The 5gπ level of LiH³⁺ at R = 5 bohr

An electron in ℝ³ has H = −½Δ − 3/r_A − 1/r_B in atomic units, with A and B fixed 5 apart. In ξ = (r_A+r_B)/5 and η = (r_B−r_A)/5, 5gπ has axial angular momentum m = 1, no node in ξ and 3 nodes in η. We enclose the 5gπ eigenvalue E.

Bounds are rounded outwards (lower ones down, upper ones up). Gaps and percentages come from the printed numbers, unless stated otherwise.

At R = 0 the level is the 5g state of charge 4, at −8/25. 2pπ, 3dπ, 4fπ and 5gπ never cross, so at large R they end at −9/8 (n = 2 on A), −1/2 (n = 3 on A), −9/32 (n = 4 on A) and −9/50 (n = 5 on A), 5gπ with parabolic numbers n₁ = 0, n₂ = 3. The united-atom series −8/25 − (136/144375)R² estimates −0.34355, without proof.

With E = −(2/25)p², 2r_Ar_B(H−E) splits into
X = −∂(ξ²−1)∂ + 1/(ξ²−1) + p²(ξ²−1) − 20ξ on ξ > 1 and Y = −∂(1−η²)∂ + 1/(1−η²) + p²(1−η²) − 10η on |η| < 1.
Let α be X's lowest eigenvalue, and β Y's fourth. Both grow with p, and they cancel at the p of 5gπ. So any p and λ with α ≥ λ ≥ −β prove E ≥ −(2/25)p², and the reverse inequalities prove the reverse.

For a lower bound take p = 2.09 and λ = −22.7, and put ν = 20/2p = 1000/209 and x = 4.18(ξ−1). Expand in Laguerre functions, f = √x e^(−x/2) Σ cₖLₖ⁽¹⁾(x), whose squared norms go as the binomials C(k+1,1). X is the diagonal 8.36(k+1) − ν(ν−1) − 20, plus D†D with D = x d/dx + x/2 − 791/209, minus 2.09/(x+8.36). D†D is a sum of squares that link neighbouring k. The last term is −1/4 plus more squares, since f²x/(x+8.36) is the minimum of (f−d)² + xd²/8.36 over a second series d with coefficients dₖ. Dropping the squares that reach k ≥ 3 can only lower X + 22.7. It leaves a diagonal tail ≥ 17.7 and this form, exact in the proof and rounded here:
−7.299c₀² + 2.123c₁² + 28.26c₂² + (3.285c₀ + 2c₁)² + 2(2.285c₁ + 3c₂)² + 0.25(c₀ − d₀)² + 0.5(c₁ − d₁)² + 0.75(c₂ − d₂)² + 0.05981(d₀ − d₁)² + 0.1794(d₁ − d₂)².
Gaussian elimination, here and below on the exact form, gives the pivots 0.310 (d₀), 3.54 (c₀), 0.727 (d₁), 4.64 (c₁), 0.883 (d₂), 6.25 (c₂). Each negative one counts an eigenvalue under λ, and with no negative pivot, α ≥ −22.7.

On series Σ (2l+1)uₗPₗ⁽¹⁾(η) of associated Legendre functions, Y − 22.7 has the form Σ C(l+1,2)[(2l+1)(l²+l−32.7)uₗ² + 10(l+2)(uₗ−uₗ₊₁)² + 4.3681(l+2)(l+3)(uₗ−uₗ₊₂)²/(2l+3)]. Dropping the squares that reach l ≥ 8 leaves a tail ≥ 39.3 and this symmetric 7×7 band matrix:
l | diagonal | to l+1 | to l+2 | pivot
1 | −51.62 | −30 | −10.48 | −51.6
2 | −213.1 | −120 | −37.44 | −196
3 | −351.6 | −300 | −87.36 | −283
4 | −38.78 | −600 | −166.8 | 242
5 | 1574 | −1050 | −282.2 | 508
6 | 5436 | −1680 | – | 1434
7 | 11748 | – | – | 7368
With 3 negative pivots, β ≥ 22.7 and E ≥ −(2/25)(2.09)² ≥ −0.3495.

For an upper bound keep every square, but set the coefficients with k ≥ 3 or l ≥ 8 to zero, which can only raise α and β. At p = 2.07, λ = −22.8 and ν = 1000/207, X + 22.8 gives
−7.677c₀² + 1.206c₁² + 26.65c₂² + (3.331c₀ + 2c₁)² + 2(2.331c₁ + 3c₂)² + 3(1.331c₂)² + 0.25(c₀ − d₀)² + 0.5(c₁ − d₁)² + 0.75(c₂ − d₂)² + 0.06039(d₀ − d₁)² + 0.1812(d₁ − d₂)² + 0.3623d₂²,
which is about −0.91 at (d₀, c₀, d₁, c₁, d₂, c₂) = (4, 6, −2, −3, 0, 1), so α < −22.8. Y − 22.8 gives Σ C(l+1,2)[(2l+1)(l²+l−32.8)uₗ² + 10(l+2)(uₗ−uₗ₊₁)² + 4.2849(l+2)(l+3)(uₗ−uₗ₊₂)²/(2l+3)]:
l | diagonal | to l+1 | to l+2 | pivot
1 | −52.12 | −30 | −10.28 | −52.1
2 | −215.3 | −120 | −36.73 | −198
3 | −357.6 | −300 | −85.70 | −290
4 | −51.67 | −600 | −163.6 | 223
5 | 1551 | −1050 | −276.9 | 377
6 | 5837 | −1680 | – | 297
7 | 14856 | – | – | −10470
With 4 negative pivots, β < 22.8 and E < −0.3427.

Keeping N Laguerre and L Legendre terms, and tuning p, gives these bounds on E. The spreads are the distances between the two bounds on α, and on β, at the true p.
N | L | α spread | β spread | lower | upper | gap/(−E) | time
0 | 0 | – | – | −1.10 | none | – | 6 ms
2 | 5 | 2 | 2 | −0.404 | −0.325 | 23% | 9 ms
3 | 7 | 0.08 | 0.04 | −0.3461 | −0.3439 | 0.64% | 7 ms
4 | 9 | 0.0001 | 6×10⁻⁵ | −0.3445288 | −0.3445258 | 0.00087% | 8 ms
5 | 11 | 4×10⁻⁷ | 2×10⁻⁸ | −0.3445266839 | −0.3445266756 | 2.4×10⁻⁶% | 9 ms
The first row, with no squares, solves 4p + 10/p − 100/p² = 10.25. With long cuts but one whole group of squares omitted, the bound is −0.651 without 10(1−η) (89% too low), −0.466 without D†D (35% too low), −0.396 without p²(1−η²) (15% too low) and −0.3461 without the differences of the dₖ (0.46% too low). The estimate −0.34355 was 0.28% too high.

Uncertified, the eigenfunctions of X and Y for 5gπ have ⟨ξ⟩ = 2.156, ⟨ξ²⟩ = 5.059, ⟨η⟩ = −0.108 and ⟨η²⟩ = 0.474. So ⟨1/r_A⟩ = (2/5)(2.156 − 0.108)/(5.059 − 0.474) = 0.179, ⟨1/r_B⟩ = (2/5)(2.156 + 0.108)/(5.059 − 0.474) = 0.198. Their unrounded values give ⟨−½Δ⟩ = 0.389 and, by the virial theorem, dE/dR = −0.0089.

Changing the number of η nodes from 3, cuts that reach a gap of 0.01% before rounding give:
level | ξ, η nodes | p | N | L | E
2pπ | 0, 0 | 4.1 | 2 | 8 | [−1.3212, −1.3210]
3dπ | 0, 1 | 3.1 | 3 | 8 | [−0.74878, −0.74875]
4fπ | 0, 2 | 2.6 | 3 | 8 | [−0.53576, −0.53571]
5gπ | 0, 3 | 2.1 | 4 | 8 | [−0.34456, −0.34452]
6hπ | 0, 4 | 1.7 | 5 | 9 | [−0.23061, −0.23060]